Frustrating spins 1/2 on a vertex-sharing pair of tetrahedra

All 7 sites have spin s = 1/2. H = Σ J Sᵢ·Sⱼ over 12 bonds:
J = 2 on 1–4, 2–4, 3–4, 4–5
J = 1 on 4–6, 4–7
J = x on 1–2, 1–3, 2–3, 5–6, 5–7, 6–7
As x rises from 0, bound the first point x* at which the ground state's total spin changes.

Bounds are rounded outwards (lower ones down, upper ones up), and the intercepts and slopes of the states' lines are rounded up. Percentages come from the printed bounds.

Write H = A + xB. For x ≤ 0, Lieb–Mattis applies to the sublattices {1,2,3,5,6,7} and {4}, of spins 6×1/2 = 3 and 1/2, so S = 5/2. Let E be the lowest energy with S = 5/2, and F that of the other 3 sectors. Certified diagonalization (<0.1 s) gives, at x = 0:
S | multiplets | energy ≥ | slope ⟨B⟩ ≤
1/2 | 14 | −2.501 | 0.251
3/2 | 14 | −3.001 | 0.001
5/2 | 6 | −3.408 | 1.490
7/2 | 1 | 2.499 | 1.501

Split B into solvable pieces, with S(…) summing spins:
  0.5 S(1,2,3)² ≥ 0.5×(1/2)×(3/2) = 0.375
  0.5 S(5,6,7)² ≥ 0.5×(1/2)×(3/2) = 0.375
Subtract the squares' s(s+1) terms, 3×0.75 = 2.25. So B ≥ 0.375 + 0.375 − 2.25 = −1.5. By Weyl, F ≥ −3.001 − 1.5x while E's state at x = 0 gives E ≤ −3.407 + 1.49x, so x* ≥ 0.406/2.99 ≥ 0.135.

E and F are concave, so they lie above their chords and below their states' lines ⟨A⟩ + x⟨B⟩. The spin holds while one of E's lines is under F's chords, and has changed once one of F's lines is under E's chords. A coarse scan first finds the spin changed at x = 0.5, so start there.
x = 0.5: E ≥ −2.664 with line −3.406 + 1.486x, and F ≥ −3.001 (S = 3/2) with line −2.999 + 0.001x.
  −3.406 + 1.486x minus F's chord is −0.405 at 0 and 0.338 at 0.5, so x* ≥ 0.5×0.405/0.743 ≥ 0.2725.
  S = 3/2's line from x = 0, −2.999 + 0.001x, minus E's chord is 0.409 at 0 and −0.3345 at 0.5, so x* ≤ 0.5×0.409/0.7435 ≤ 0.2751.
x = 0.274: E ≥ −2.9997 with line −3.4072 + 1.4877x, and F ≥ −3.0001 (S = 3/2) with line −2.9999 + 0.0001x.
  −3.4072 + 1.4877x minus F's chord is −0.4062 at 0 and 0.0005298 at 0.274, so x* ≥ 0.274×0.4062/0.4067298 ≥ 0.2736.
  −2.9999 + 0.0001x minus E's chord is 0.4081 at 0 and −0.0001726 at 0.274, so x* ≤ 0.274×0.4081/0.4082726 ≤ 0.2739.

So 0.2736 ≤ x* ≤ 0.2739. The width is 0.11% of the lower end, and Weyl's bound reached 49% of that end. To first order in x, S = 3/2 would cross at (−3.001 + 3.408)/(1.49 − 0.001) ≈ 0.273. Classical spins start to cant near 0.333. Further diagonalization finds a ground state with S = 3/2 at x = 0.275 and 0.5; S = 1/2 at x = 1, 1.5, 2, 3, 5 and 10.